A particle in an undecomino

· A B ·
C D E ·
F G H I
J K · ·

A to K are unit squares. Bound the lowest eigenvalue λ of the continuum −∇² in the lettered region, with ψ = 0 on its walls. How is the kinetic energy shared between the directions?

Bounds, including the ranges in percent, are rounded outwards (lower ones down, upper ones up). Gaps and those ranges come from the printed bounds.

Enlarging the region lowers λ, so the enclosing 4×4 box gives λ ≥ π²(1/16 + 1/16) ≥ 1.233. Rounding it into a disc of the same area 11 also lowers it (Faber–Krahn), so λ ≥ 2.4048²π/11 ≥ 1.651. Along a wall-to-wall chord of length ℓ, the kinetic energy is at least π²/ℓ² per unit probability. Summed over the axis-parallel chords through a point, 1/ℓ² is 1/16 + 1/16 = 1/8 in G; 1/16 + 1/9 = 25/144 in D, F and H; 1/9 + 1/9 = 2/9 in C and E; 1/16 + 1/4 = 5/16 in A and K; 1/9 + 1/4 = 13/36 in B and J; 1/16 + 1 = 17/16 in I. So λ ≥ π²/8 ≥ 1.233.

The inscribed 2×3 rectangle ABDEGH gives λ ≤ 13π²/36 ≤ 3.565. A better trial state mixes the normalized ground states of four rectangles, each extended by zero: u₁ on ABDEGH (2×3, level 3.565), u₂ on CDEFGH (3×2, level 3.565), u₃ on CDFGJK (2×3, level 3.565) and u₄ on FGHI (4×1, level 10.49). Where they overlap, (∫uᵢuⱼ, ∫∇uᵢ·∇uⱼ) is (0.656, 1.44) for u₁u₂ and u₂u₃; (0.193, −0.458) for u₁u₃; (0.303, 0.521) for u₁u₄; (0.534, 1.65) for u₂u₄; (0.429, 0.737) for u₃u₄. These are rounded to the safe side, and ψ = 10u₁ + 4u₂ + 10u₃ + u₄ has ∫ψ² ≥ 379.472 and ∫|∇ψ|² ≤ 957.69, so λ ≤ 2.524.

Hersch's method gives each shared edge its own number p, and adds p∫ψ² over that edge to the energy on one side and −p∫ψ² on the other, which changes nothing in total. Each square then separates into intervals with these Robin coefficients at their ends (∞ at walls), and λ is at least the lowest square's level. The table gives each interval's two coefficients and its ground state, with rounded constants and coordinates measured within the square, and adds up the exact levels, each rounded down.

square | x ends: ground state | y ends: ground state | level ≥
A | (∞, 0.4): sin(1.79x) | (−1.3, ∞): sinh(0.978(1−y)) | 3.206 − 0.956 = 2.250
B | (−0.4, ∞): sin(1.26(1−x)) | (−0.8, ∞): sin(0.759(1−y)) | 1.598 + 0.576 = 2.174
C | (∞, −1): x | (−0.1, ∞): sin(1.50(1−y)) | 2.263
D | (1, 0.4): cos(1.09x − 0.74) | (0, 1.3): cos(0.943y) | 1.193 + 0.889 = 2.082
E | (−0.4, ∞): sin(1.26(1−x)) | (0, 0.8): cos(0.791y) | 1.598 + 0.625 = 2.223
F | (∞, −0.5): sin(1.17x) | (0.8, 0.1): cos(0.863y − 0.75) | 1.358 + 0.744 = 2.102
G | (0.5, 0.9): cos(1.11x − 0.42) | (1.3, 0): cos(0.943(1−y)) | 1.225 + 0.889 = 2.114
H | (−0.9, 2.8): sinh(0.619(1−x) + 0.22) | (∞, 0): sin(πy/2) | −0.384 + 2.467 = 2.083
I | (−2.8, ∞): sinh(2.78(1−x)) | (∞, ∞): sin(πy) | −7.720 + 9.869 = 2.149
J | (∞, −0.4): sin(1.26x) | (∞, −0.8): sin(0.759y) | 1.598 + 0.576 = 2.174
K | (0.4, ∞): sin(1.79(1−x)) | (∞, −1.3): sinh(0.978y) | 3.206 − 0.956 = 2.250

Hence λ ≥ 2.082, set by D. Subdividing tightens this. Each row below uses the optimal p on its grid for the lower bound, and Rayleigh–Ritz with piecewise biquadratic functions for the upper one. Graded parts grow as 1:3:5:… from both ends.

parts per side | numbers p | functions | lower | upper | gap/upper | time
1 | 14 | 29 | 2.136 | 2.326 | 8.2% | 8 ms
2 equal | 72 | 145 | 2.204 | 2.304 | 4.3% | 20 ms
4 equal | 320 | 641 | 2.248 | 2.296 | 2.1% | 40 ms
8 equal | 1344 | 2689 | 2.271 | 2.293 | 0.96% | 0.1 s
8 graded | 1344 | 2689 | 2.279 | 2.291 | 0.52% | 0.1 s
16 graded | 5504 | 11009 | 2.2873 | 2.2905 | 0.14% | 0.7 s

The certificate's 2.082 closes 67% of the gap between Faber–Krahn's 1.651 and the upper bound 2.2905.

Let T be the ground state's kinetic energy along the x axis. Multiplying that term by t is the same as dividing lengths along the axis by √t, and the new level is at most 2.2905 + (t − 1)T.

t | lower | upper | hence
0.25 | 1.2323 | 1.2353 | T ≤ 1.42
0.64 | 1.8032 | 1.8076 | T ≤ 1.36
0.81 | 2.0347 | 2.0396 | T ≤ 1.35
1.21 | 2.5531 | 2.5591 | T ≥ 1.25
1.44 | 2.8375 | 2.8440 | T ≥ 1.24
4 | 5.599 | 5.612 | T ≥ 1.10

With 2.2873 ≤ λ ≤ 2.2905, T is 54% to 60% of λ along x (the best trial state has 56.7%).